Bounds on LiHe₂H⁶⁺ (line, R = 1.25 bohr) carried over from other molecules

Two electrons move in the continuum around fixed nuclei: Li, He(1), H and He(2) lie on a line in that order, with spacing R, where R = 1.25. In atomic units Ĥ = h₁ + h₂ + 1/r₁₂, with h = −∇²/2 − 3/r_Li − 2/r_He(1) − 1/r_H − 2/r_He(2). Energies omit the nuclear repulsion, 2·2/1.25 + 6/1.25 + 3/2.5 + 4/2.5 + 6/3.75 = 12.4. The point group is C∞v, of whose rotations about the z axis only multiples of 45° are used to sort the states. How well do certified results for other charges and sizes bound the energy E of its lowest singlet and triplet, with no new integral?

Bounds are rounded outwards (lower ones down, upper ones up), with L/κ and its weighted sum rounded down and the cost of missing charge up. Percentages come from the printed numbers.

Let another molecule have the certified lower bound L, and fit on some of these centres when enlarged κ times. Scaling gives κT − ΣZ/r + 1/r₁₂ ≥ L/κ with its charges Z, where T is the kinetic energy. From a library of solved molecules of comparable charge and size, a linear program picks some, with weights w that use no more repulsion than Ĥ has (Σw ≤ 1), and leave a share t = 1 − Σwκ ≥ 0 of T. If charges totalling z are missing once w is rounded down, they and tT are bounded like a hydrogenic atom, which costs z²/t for singlets and 5z²/(8t) for triplets. Then E is at least Σ wL/κ less that cost. Each row names a molecule, its charges and the centres that it is put on, and κ is the first two centres' distance here over that in the molecule (rounded up if irrational).

singlets of diatomics | L | κ | Z at Li | Z at He(1) | Z at H | Z at He(2) | L/κ | w
Be₂⁶⁺ (4, 4) on Li, H | −18.805 | 2.5/2.5 = 1 | 4 | 0 | 4 | 0 | −18.805 | 0.1875
Be₂⁶⁺ (4, 4) on Li, He(2) | −18.805 | 3.75/2.5 = 1.5 | 4 | 0 | 0 | 4 | −12.537 | 0.25
Be₂⁶⁺ (4, 4) on He(1), He(2) | −18.805 | 2.5/2.5 = 1 | 0 | 4 | 0 | 4 | −18.805 | 0.1875
C₂¹⁰⁺ (6, 6) on Li, He(1) | −44.857 | 1.25/1.25 = 1 | 6 | 6 | 0 | 0 | −44.857 | 5/24
C₂¹⁰⁺ (6, 6) on H, He(2) | −44.857 | 1.25/1.25 = 1 | 0 | 0 | 6 | 6 | −44.857 | 1/24
weighted sum |  | 1 | 3 | 2 | 1 | 2 | −21.4004 | 0.875

No charge is missing, so E ≥ −21.4004.

singlets of up to three centres | L | κ | Z at Li | Z at He(1) | Z at H | Z at He(2) | L/κ | w
BeLiH⁶⁺ (3, 1, 4) on Li, He(1), He(2) | −16.666 | 1.25/1 = 1.25 | 3 | 1 | 0 | 4 | −13.333 | 3/11
Li₂He⁶⁺ (3, 2, 3) on Li, He(1), He(2) | −13.951 | 1.25/1 = 1.25 | 3 | 2 | 0 | 3 | −11.161 | 3/11
Li₂H⁵⁺ (3, 1, 3) on He(1), H, He(2) | −11.260 | 1.25/2 = 0.625 | 0 | 3 | 1 | 3 | −18.016 | 1/33
LiHe₂⁵⁺ (3, 2, 2) on Li, He(1), H | −10.387 | 1.25/2 = 0.625 | 3 | 2 | 2 | 0 | −16.620 | 3/11
Li₂H⁵⁺ (3, 3, 1) on Li, He(1), H | −12.286 | 1.25/2 = 0.625 | 3 | 3 | 1 | 0 | −19.658 | 2/33
Be₃¹⁰⁺ (4, 4, 4) on Li, He(1), H | −27.140 | 1.25/1.25 = 1 | 4 | 4 | 4 | 0 | −27.140 | 1/11
weighted sum |  | 1 | 3 | 2 | 1 | 2 | −15.4176 | 1

No charge is missing, so E ≥ −15.4176.

singlets of up to four centres | L | κ | Z at Li | Z at He(1) | Z at H | Z at He(2) | L/κ | w
BeLiH⁶⁺ (4, 3, 1) on Li, He(1), He(2) | −20.918 | 1.25/1 = 1.25 | 4 | 3 | 0 | 1 | −16.735 | 3/22
Be₂Li⁹⁺ (4, 3, 4) on Li, He(1), H | −23.817 | 1.25/1.25 = 1 | 4 | 3 | 4 | 0 | −23.817 | 1/22
He₃H⁵⁺ (2, 2, 1, 2) on Li, He(1), H, He(2) | −6.536 | 1.25/2.5 = 0.5 | 2 | 2 | 1 | 2 | −13.072 | 2/11
LiHeH₂⁵⁺ (3, 1, 1, 2) on Li, He(1), H, He(2) | −10.851 | 1.25/1.25 = 1 | 3 | 1 | 1 | 2 | −10.851 | 9/22
Li₃H⁸⁺ (3, 3, 1, 3) on Li, He(1), H, He(2) | −19.034 | 1.25/1 = 1.25 | 3 | 3 | 1 | 3 | −15.228 | 5/22
weighted sum |  | 1 | 3 | 2 | 1 | 2 | −13.6414 | 1

No charge is missing, so E ≥ −13.6414. From above, the library's best singlet trial function for this shape, that of LiHeH₂⁵⁺ (3, 2, 1, 1) on Li, He(1), H, He(2), with κ = 1, has T ≤ 6.668, 1/r₁₂ ≤ 1.300 and Σ1/r ≥ 4.670 at Li, 2.322 at He(1), 0.976 at H and 0.596 at He(2), so E ≤ 6.668 + (1.300 − 3·4.670 − 2·2.322 − 0.976 − 2·0.596) ≤ −12.854.

triplets of diatomics | L | κ | Z at Li | Z at He(1) | Z at H | Z at He(2) | L/κ | w
LiHe³⁺ (3, 2) on Li, He(1) | −8.111 | 1.25/2.5 = 0.5 | 3 | 2 | 0 | 0 | −16.222 | 0.2
BLi⁶⁺ (5, 3) on Li, H | −19.815 | 2.5/2.5 = 1 | 5 | 0 | 3 | 0 | −19.815 | 1/3
BLi⁶⁺ (5, 3) on He(2), He(1) | −19.815 | 2.5/2.5 = 1 | 0 | 3 | 0 | 5 | −19.815 | 1/6
B₂⁸⁺ (5, 5) on Li, He(2) | −29.508 | 3.75/2 = 1.875 | 5 | 0 | 0 | 5 | −15.738 | 1/15
B₂⁸⁺ (5, 5) on He(1), He(2) | −29.508 | 2.5/2 = 1.25 | 0 | 5 | 0 | 5 | −23.607 | 1/6
CBe⁸⁺ (6, 4) on Li, He(1) | −33.279 | 1.25/1.25 = 1 | 6 | 4 | 0 | 0 | −33.279 | 1/15
weighted sum |  | 1 | 3 | 2 | 1 | 2 | −20.3542 | 1

No charge is missing, so E ≥ −20.3542.

triplets of up to three centres | L | κ | Z at Li | Z at He(1) | Z at H | Z at He(2) | L/κ | w
Li₂He⁶⁺ (3, 2, 3) on Li, He(1), He(2) | −13.885 | 1.25/1 = 1.25 | 3 | 2 | 0 | 3 | −11.108 | 0.281
BeLiH⁶⁺ (4, 1, 3) on Li, He(1), He(2) | −16.026 | 1.25/1 = 1.25 | 4 | 1 | 0 | 3 | −12.821 | 0.259
Li₂H⁵⁺ (3, 1, 3) on He(1), H, He(2) | −11.260 | 1.25/2 = 0.625 | 0 | 3 | 1 | 3 | −18.016 | 0.066
LiHe₂⁵⁺ (3, 2, 2) on Li, He(1), H | −10.024 | 1.25/2 = 0.625 | 3 | 2 | 2 | 0 | −16.039 | 0.274
BeLiHe⁷⁺ (4, 2, 3) on He(2), H, He(1) | −17.266 | 1.25/1.5 = 5/6 | 0 | 3 | 2 | 4 | −20.720 | 0.044
Be₃¹⁰⁺ (4, 4, 4) on Li, He(1), H | −26.610 | 1.25/1.25 = 1 | 4 | 4 | 4 | 0 | −26.610 | 0.074
weighted sum |  | 5989/6000 | 2.997 | 1.995 | 0.998 | 1.994 | −14.9066 | 0.998

With z = 0.003 + 0.005 + 0.002 + 0.006 and t = 11/6000, E ≥ −14.9066 − 0.0873 = −14.9939.

triplets of up to four centres | L | κ | Z at Li | Z at He(1) | Z at H | Z at He(2) | L/κ | w
BeHe₂⁶⁺ (4, 2, 2) on Li, He(1), He(2) | −16.109 | 1.25/1 = 1.25 | 4 | 2 | 0 | 2 | −12.888 | 0.125
He₃H⁵⁺ (2, 2, 1, 2) on Li, He(1), H, He(2) | −6.503 | 1.25/2.5 = 0.5 | 2 | 2 | 1 | 2 | −13.006 | 0.125
LiH₃⁴⁺ (3, 1, 1, 1) on Li, He(1), H, He(2) | −8.334 | 1.25/1.5 = 5/6 | 3 | 1 | 1 | 1 | −10.001 | 0.375
Li₃H⁸⁺ (3, 3, 1, 3) on Li, He(1), H, He(2) | −17.992 | 1.25/1 = 1.25 | 3 | 3 | 1 | 3 | −14.394 | 0.25
Li₃He⁹⁺ (3, 3, 2, 3) on Li, He(1), H, He(2) | −20.178 | 1.25/1 = 1.25 | 3 | 3 | 2 | 3 | −16.143 | 0.125
weighted sum |  | 1 | 3 | 2 | 1 | 2 | −12.6035 | 1

No charge is missing, so E ≥ −12.6035. From above, the library's best triplet trial function for this shape, that of LiHeH₂⁵⁺ (3, 2, 1, 1) on Li, He(1), H, He(2), with κ = 1, has T ≤ 7.226, 1/r₁₂ ≤ 0.714 and Σ1/r ≥ 3.801 at Li, 2.930 at He(1), 1.305 at H and 0.698 at He(2), so E ≤ 7.226 + (0.714 − 3·3.801 − 2·2.930 − 1.305 − 2·0.698) ≤ −12.024.

Solving this system directly shows the losses. In brackets is each bound's distance from the direct upper bound, relative to the ionization energy (the ion's ground energy, from a separate trial function, less this level's upper bound: −7.169 + 12.865 = 5.696 for ¹Σ⁺, −7.169 + 12.048 = 4.879 for ³Σ⁺):

spin | direct enclosure | direct, without electron repulsion | carried lower bounds | carried upper bound
singlet | [−12.866002, −12.865881] | −14.344 (26%) | −21.4004 (150%), −15.4176 (45%), −13.6414 (14%) | −12.854 (0.21%)
triplet | [−12.049375, −12.048907] | −12.762 (15%) | −20.3542 (170%), −14.9939 (60%), −12.6035 (11%) | −12.024 (0.51%)

The carried bounds alone put the triplet at least 0.2505 above the singlet.